Bounds on the spread of a 8σ hole in HCAs

HCAs is linear, in the order H–C–As along z. It has C–H = 1.09 Å and C–As = 1.65 Å. Ĥ is the Coulomb Hamiltonian of 10 electrons (30 more are frozen) in 9 orbitals: 8σ² 9σ² 10σ² 4π⁴ of Hartree–Fock (RHF) in cc-pVDZ, and the 4 virtual combinations closest to the STO-3G space. Its rounded integrals define a finite-basis problem, not the continuum one. Energies are in eV, with totals counted from E(RHF) = −2272.545 Eh. The Fock levels are 8σ −25.57 (51% on C), 9σ −19.52 (45% on C), 10σ −12.96 (75% on As), 4π −9.75 (51% on As), 5π 4.71 (51% on C), 11σ 11.51 and 12σ 19.73 (45% on C). Percentages are uncertified weights of orbitals on atoms and, below, of vectors in excitations i → a of the RHF determinant (only the largest are listed).

ψ is the lowest of 1436 ¹A₁ states (in C₂v). An electron is suddenly removed from 8σ. Bound the probability F(t) that the ion is left less than t above ψ, from k Lanczos steps on the normalized hole state. Their diagonal and off-diagonal elements a_k and b_k are fixed by its first 2k energy moments (ψ comes from an untimed, verified diagonalization). Bounds are rounded outwards. Widths are taken from the printed bounds; other table entries, intermediate steps and diagnostics use unrounded values.

The 8σ spin orbital has occupation 0.9920, and its hole spreads over 2308 ²A₁ states with mean a₁ = 25.712, against Koopmans' 25.57. The variance, b₁² = 5.907², is 16% 8σ 4π → 5π, 15% 9σ 4π → 5π and 15% 8σ 10σ → 12σ. By Cantelli, F(18) ≤ 5.907²/(5.907² + 7.712²) ≈ 0.370 and F(42) ≥ 16.288²/(5.907² + 16.288²) ≈ 0.883.

With a₂ = 42.305 and b₂ = 15.990, the orthonormal polynomials at t = 30 are p₁ = 4.288/5.907 = 0.7259 and p₂ = (−12.305×0.7259 − 5.907)/15.990 = −0.9280. So a line at 30 can hold at most 1/(1 + 0.7259² + 0.9280²) ≈ 0.419. It does so when the Lanczos matrix is extended to 3×3 with the diagonal element 30 − 15.990×0.7259/(−0.9280) ≈ 42.5, which gives the rounded weights 0.5653 at 21.6, 0.4187 at 30 and 0.0160 at 58.9. By the Chebyshev–Markov–Stieltjes inequalities, its weight below t, without and with that line, encloses the true one: F(30) is in [0.565, 0.985]. No gap is needed.

The chain goes on with (a, b) = (48.4, 20.2), (64.5, 25.1), …, and 32 steps take 170 ms. The table bounds F(t), and its last row the most that any cell of a fine partition of the energy axis can hold:
t | k = 1 | k = 2 | k = 4 | k = 8 | k = 16 | k = 32
18 | [0, 0.370] | [0, 0.189] | [0, 0.113] | [0, 0.097] | [0.001, 0.070] | [0.014, 0.031]
22 | [0, 0.718] | [0, 0.634] | [0, 0.611] | [0.032, 0.494] | [0.061, 0.428] | [0.255, 0.365]
24 | [0, 0.923] | [0, 0.922] | [0.067, 0.819] | [0.111, 0.755] | [0.229, 0.606] | [0.348, 0.410]
26 | [0.002, 1] | [0.119, 0.969] | [0.239, 0.926] | [0.299, 0.891] | [0.370, 0.839] | [0.429, 0.800]
28 | [0.130, 1] | [0.376, 0.979] | [0.423, 0.969] | [0.515, 0.946] | [0.621, 0.915] | [0.749, 0.860]
30 | [0.344, 1] | [0.565, 0.985] | [0.594, 0.979] | [0.682, 0.966] | [0.787, 0.940] | [0.829, 0.916]
34 | [0.663, 1] | [0.753, 0.993] | [0.815, 0.985] | [0.865, 0.977] | [0.896, 0.968] | [0.924, 0.958]
42 | [0.883, 1] | [0.885, 1] | [0.936, 0.994] | [0.949, 0.989] | [0.960, 0.984] | [0.968, 0.979]
any one line | ≤ 1 | ≤ 0.95 | ≤ 0.76 | ≤ 0.66 | ≤ 0.48 | ≤ 0.41

Diagonalization (uncertified) finds the main lines 0.042 at 18.17 (47% 9σ hole), 0.25 at 21.51 (46% 9σ 4π → 5π), 0.049 at 22.09 (72% 10σ 4π² → 5π²) and 0.37 at 25.73 (34% 8σ hole). The widest interval left, at t = 26, is 0.27 eV from the line at 25.73. At k = 16, the moments prove that no state of the ion holds half of the 8σ hole, so the orbital picture fails for it.

For each hole, the same bounds on F at a window's two ends bound the weight in it:
hole | occupation | a₁ | b₁ | k | heaviest Ritz line | window | weight in it
8σ | 0.992 | 25.71 | 5.91 | 32 | 0.398 at 25.81 | 24 to 28 | [0.339, 0.512]
9σ | 0.990 | 19.75 | 5.57 | 32 | 0.503 at 18.17 | 16 to 20 | [0.817, 0.819]
10σ | 0.988 | 13.30 | 4.78 | 32 | 0.947 at 12.35 | 10 to 14 | [0.946, 0.947]
4π | 0.959 | 10.64 | 3.83 | 32 | 0.974 at 10.06 | 8 to 12 | [0.973, 0.975]